Magnetization steps of spins 1 on a dodecahedron

All 20 sites have spin s = 1. H = Σ J Sᵢ·Sⱼ over 30 bonds:
J = 1 on the path 1–2–…–20, 1–8, 1–17, 2–15, 3–7, 4–14, 5–12, 6–10, 9–18, 11–19, 13–20, 16–20
Bound the lowest energy E(S) of each total spin. With M the total Sᶻ, which M are provably the ground state's in H − hM?

Bounds on E(S) are rounded outwards (lower ones down, upper ones up), and the largest ε is rounded up. Gaps come from the printed bounds.

The polarized state has E(20) = 30×1 = 30. A magnon Σ uᵢS⁻ᵢ lowers this by ε if εuᵢ = Σⱼ J sⱼ(uᵢ − uⱼ). Here Σⱼ J sⱼ is 3 on every site, which leads to ε(ε − 2)⁵(ε − 3)⁴(ε − 5)⁴(ε² − 6ε + 4)³ = 0. The largest ε is the top root of ε² − 6ε + 4, just under 5.2361 (3-fold). With each spin split into 2s spins 1/2, magnons are bosons whose hard cores and SᶻSᶻ repulsion (J > 0) only raise the energy, so E(20 − k) ≥ 30 − 5.2361k, and ε is the saturation field.

For S = 16, split H − 6M into solvable pieces and their symmetry images, whose minima add up to a lower bound. S(A) sums the spins on the sites A, and a ⊗ b → c gives the sizes of two spins and of their sum. M′ is a piece's own M:
  S₁·S₂ − 2M′ is least at 1 ⊗ 1 → 1: −1 − 2×1 = −3 [30 images]
The pieces' fields total 3×2 = 6 on every site. The sum is −30×3 = −90, so at M = S, E(S) ≥ −90 + 6S.

A moment bound minimizes ⟨H⟩ requiring only ⟨O†O⟩ ≥ 0 for spin polynomials O of a given degree (at degree 3, scalars and vectors on connected sites), and that S² acts as S(S+1) in the moments used. From degree 2 it also uses two facts about a sector's lowest state: ⟨[H, Sᵢ·Sⱼ×Sₖ]⟩ = 0, and ⟨[O, [H, O]]⟩ ≥ 0 for O = Σ c Sᵢ·Sⱼ. At S = 16 the sizes are 5 (<0.1 s), 200 (0.5 s) and 503 (1 s) moments. Certified bounds on E(S), with the pieces retuned for each S:
S | multiplets | magnons ≥ | pieces ≥ | degree 1 ≥ | degree 2 ≥ | degree 3 ≥ | trial ≤
19 | 19 | 24.763 | 24.000 | 5.021 | 24.145 | 24.577 | 24.764
18 | 190 | 19.527 | 18.000 | 0.047 | 18.565 | 19.240 | 19.655
17 | 1310 | 14.291 | 12.000 | −4.666 | 13.267 | 14.059 | 14.658
16 | 6935 | 9.055 | 6.000 | −9.117 | 8.247 | 9.102 | 9.803
15 | 29,849 | 3.819 | 0.000 | −13.305 | 3.509 | 4.405 | 5.528
14 | 108,186 | −1.417 | −6.000 | −17.233 | −0.951 | −0.017 | 1.226
13 | 338,010 | −6.653 | −12.000 | −20.898 | −5.132 | −4.173 | −2.595
12 | 925,395 | −11.889 | −18.000 | −24.301 | −9.033 | −8.069 | −6.215
11 | 2,246,465 | −17.125 | −24.000 | −27.443 | −12.650 | −11.703 | −9.628
10 | 4,877,300 | −22.361 | −30.000 | −30.323 | −15.975 | −15.067 | −12.740
9 | 9,528,500 | −27.598 | −33.000 | −32.941 | −19.001 | −18.152 | −15.762
8 | 1.7×10⁷ | −32.834 | −36.000 | −35.297 | −21.716 | −20.943 | −18.555
7 | 2.7×10⁷ | −38.070 | −39.000 | −37.391 | −24.118 | −23.422 | −21.065
6 | 3.9×10⁷ | −43.306 | −40.000 | −39.224 | −26.203 | −25.565 | −23.316
5 | 5.1×10⁷ | −48.542 | −40.000 | −40.795 | −27.964 | −27.367 | −25.307
4 | 5.9×10⁷ | −53.778 | −40.000 | −42.104 | −29.405 | −28.830 | −27.058
3 | 6.1×10⁷ | −59.014 | −40.000 | −43.151 | −30.535 | −29.972 | −28.269
2 | 5.4×10⁷ | −64.250 | −40.000 | −43.936 | −31.365 | −30.800 | −29.157
1 | 3.7×10⁷ | −69.486 | −40.000 | −44.460 | −31.906 | −31.294 | −29.750
0 | 1.3×10⁷ | −74.722 | −40.000 | −44.722 | −32.166 | −31.492 | −30.101

Relative to the spectrum's width, about 30 + 30.101 = 60.101, the worst gaps to the trial energies are 74% for magnons (at S = 0), 30% for pieces (at S = 7), 33% for degree 1 (at S = 19), 5.4% for degree 2 (at S = 9) and 4.0% for degree 3 (at S = 9).

M = S is lowest wherever its trial energy − hS is below the lower bound − hS′ of every other spin S′. That proves no step below saturation.